Ground-state bootstrap of a triangle of double wells

On the whole of ℝ³, with ħ = 1, H = ½(p_x² + p_y² + p_z²) + V and
  V = −0.5(x² + y² + z²) + 0.25(x⁴ + y⁴ + z⁴) + 0.5(xz + yz) + 2(x² − y²)².
Bound the ground energy E₀ on both sides.

Bounds, including derived ones, are rounded outwards (lower ones down, upper ones up). Widths and growth factors come from the printed numbers.

Expanded, V = 2.25x⁴ − 4x²y² + 2.25y⁴ + 0.25z⁴ − 0.5x² + 0.5xz − 0.5y² + 0.5yz − 0.5z². The ground state is invariant under (x, y, z) → (−x, −y, −z) and (x, y) → (y, x). The partial derivatives of V are
  V_x = 9x³ − 8xy² − x + 0.5z
  V_y = −8x²y + 9y³ − y + 0.5z
  V_z = z³ + 0.5x + 0.5y − z
Stationarity, ⟨[H, O]⟩ = 0, gives
  O = xp_x: ⟨p_x²⟩ = 9⟨x⁴⟩ − 8⟨x²y²⟩ − ⟨x²⟩ + 0.5⟨xz⟩
  O = zp_z: ⟨p_z²⟩ = ⟨z⁴⟩ + 0.5⟨xz⟩ + 0.5⟨yz⟩ − ⟨z²⟩
  O = xp_z − zp_x: −9⟨x³z⟩ + 8⟨xy²z⟩ + ⟨xz³⟩ + 0.5⟨x²⟩ + 0.5⟨xy⟩ − 0.5⟨z²⟩ = 0
  O = yp_z − zp_y: 8⟨x²yz⟩ − 9⟨y³z⟩ + ⟨yz³⟩ + 0.5⟨xy⟩ + 0.5⟨y²⟩ − 0.5⟨z²⟩ = 0
So E₀ = ⟨ε⟩, with ε = 6.75x⁴ − 12x²y² + 6.75y⁴ + 0.75z⁴ − x² + xz − y² + yz − z².

Every state has ⟨O†O⟩ ≥ 0, and the ground state also has ⟨O†[H, O]⟩ ≥ 0, as O cannot lower its energy. For O = ∂_x + W, with a polynomial W, these are ⟨P⟩ ≥ 0 and ⟨N⟩ ≥ 0, where
  P = xV_x + W² − W_x, N = ½V_xx − 2WV_x + 0.5|∇W|², and likewise in the other variables.

From below:
  O = ∂_x + 0.7x − 0.1y + 0.4z: P₁ = 9x⁴ − 8x²y² − 0.51x² − 0.14xy + 1.06xz + 0.01y² − 0.08yz + 0.16z² − 0.7
  O = ∂_y − 0.1x + 0.7y + 0.4z: P₂ = −8x²y² + 9y⁴ + 0.01x² − 0.14xy − 0.08xz − 0.51y² + 1.06yz + 0.16z² − 0.7
  O = ∂_z + 0.4x + 0.4y + 0.8z: P₃ = z⁴ + 0.16x² + 0.32xy + 1.14xz + 0.16y² + 1.14yz − 0.36z² − 0.8
  ε − 0.5P₁ − 0.5P₂ − 0.5P₃ = 2.25x⁴ − 4x²y² + 2.25y⁴ + 0.25z⁴ − 0.83x² − 0.02xy − 0.06xz − 0.83y² − 0.06yz − 0.98z² + 1.1
This equals −1.6 + Σ vᵀGv, where the positive pivots of G's Gaussian elimination show that it is a sum of squares:
  v = (z², y², x², 1), G = [0.25, 0, 0, −0.518; 0, 2.25, −2, −0.437; 0, −2, 2.25, −0.437; −0.518, −0.437, −0.437, 2.7], pivots ≈ 0.25, 2.3, 0.47, 0.099
  v = (z, y, x), G = [0.056, −0.03, −0.03; −0.03, 0.044, −0.01; −0.03, −0.01, 0.044], pivots ≈ 0.056, 0.028, 0.0036
Hence E₀ ≥ −1.6.

From above:
  O = ∂_x + 6.5x − 0.2y + 0.2z: N₄ = −117x⁴ + 3.6x³y − 3.6x³z + 104x²y² − 3.2xy³ + 3.2xy²z + 26.5x² − 0.4xy − 6.1xz − 4y² + 0.2yz − 0.2z² + 20.665
  O = ∂_y − 0.2x + 6.5y + 0.2z: N₅ = −3.2x³y + 104x²y² + 3.2x²yz + 3.6xy³ − 117y⁴ − 3.6y³z − 4x² − 0.4xy + 0.2xz + 26.5y² − 6.1yz − 0.2z² + 20.665
  O = ∂_z + 0.2x + 0.2y + 1.5z: N₆ = −0.4xz³ − 0.4yz³ − 3z⁴ − 0.2x² − 0.4xy − 1.1xz − 0.2y² − 1.1yz + 4.5z² + 0.665
  −ε − 0.07N₄ − 0.07N₅ − 0.3N₆ = 1.44x⁴ − 0.028x³y + 0.252x³z − 2.56x²y² − 0.224x²yz − 0.028xy³ − 0.224xy²z + 0.12xz³ + 1.44y⁴ + 0.252y³z + 0.12yz³ + 0.15z⁴ − 0.515x² + 0.176xy − 0.257xz − 0.515y² − 0.257yz − 0.322z² − 3.0926
This equals −4.6 + vᵀGv:
  v = (z², yz, y², xz, xy, x², 1), G = [0.15, 0.06, −0.0273, 0.06, −0.01189, −0.0273, −0.161; 0.06, 0.0546, 0.126, 0.01189, −0.00084, −0.1112, −0.1285; −0.0273, 0.126, 1.44, −0.11116, −0.014, −1.292, −0.2575; 0.06, 0.01189, −0.11116, 0.0546, −0.0008, 0.126, −0.1285; −0.01189, −0.00084, −0.014, −0.0008, 0.024, −0.014, 0.088; −0.0273, −0.1112, −1.292, 0.126, −0.014, 1.44, −0.2575; −0.161, −0.1285, −0.2575, −0.1285, 0.088, −0.2575, 1.5074], pivots ≈ 0.15, 0.031, 0.82, 0.023, 0.021, 0.023, 0.054
Hence E₀ ≤ 4.6.

Give weight 1 to x, y and z and weight 2 to each momentum. Both conditions, for all O up to a total weight, and stationarity, for products of two such O, form a semidefinite program in the moments. Its least and greatest ⟨H⟩ bound E₀, and its duals are checked exactly. The width between the bounds is relative to the zero-point energy, E₀ − min V ≈ 3.42.

constraints | free moments | lower | upper | width | seconds
⟨V⟩ with position moments only | 13 | −2.1124 | none | — | 0.04
weight 2, without ⟨O†[H, O]⟩ ≥ 0 | 12 | −1.11 | none | — | 0.05
weight 2 (13 operators) | 12 | −1.11 | 4.07 | 1.5 | 0.08
weight 3 (32 operators) | 32 | 1.263 | 1.88 | 0.18 | 0.2
weight 4 (71 operators) | 65 | 1.3068 | 1.364 | 0.017 | 0.9
weight 5 (140 operators) | 129 | 1.309012 | 1.30956 | 1.6×10⁻⁴ | 8
weight 6 (259 operators) | 225 | 1.3090623 | 1.3090721 | 2.9×10⁻⁶ | 99

Trial states give E₀ ≤ 1.403 (Hartree product) and E₀ ≤ 1.3090643 (24 oscillator states a variable). The bootstrap's upper bound passes the first at weight 4.

With constraints left out at weight 4, each bound's distance from the opposite end of the best interval, [1.3090623, 1.3090643], grows by the factor in brackets:

restriction | lower | upper
no product of two momenta | 1.298 (×4.9) | 1.391 (×1.5)
no O above weight 2 mixes three variables | 1.3066 (×1.1) | 1.373 (×1.2)
⟨O†[H, O]⟩ ≥ 0 only to weight 3, stationarity kept | 1.263 (×20) | 1.88 (×10)
⟨O†O⟩ only to weight 3 | 1.270 (×17) | 1.70 (×7.1)
no O of weight 4 acts on x or y | 1.274 (×15) | 1.81 (×9.1)

The same constraints bound other means. The further columns are uncertified.

mean of | certified at weight 4 | a loose optimum at weight 2, without ⟨O†[H, O]⟩ ≥ 0 | Hartree product state
x² | [0.320, 0.344] | 1.60 | 0.29
z² | [0.709, 0.773] | 1.87 | 0.67
xy | [0.024, 0.046] | 0.95 | 0 within 10⁻⁴
yz | [−0.135, −0.095] | −1.25 | 0 within 10⁻⁴
x⁴ | [0.270, 0.299] | 2.56 | 0.21
p_x² | [0.923, 0.959] | 0.33 | 0.93

The covariance of x and y is in [0.024, 0.046], so they are correlated. The variance of z is at least 0.709, so the dipole sum rule makes its polarizability at least 4 × 0.709² ≥ 2.010. The harmonic approximation min V + ½Σω, with min V ≈ −2.112 and ω ≈ 1.82, 2.25, 7.31, gives 3.578, which is provably too high.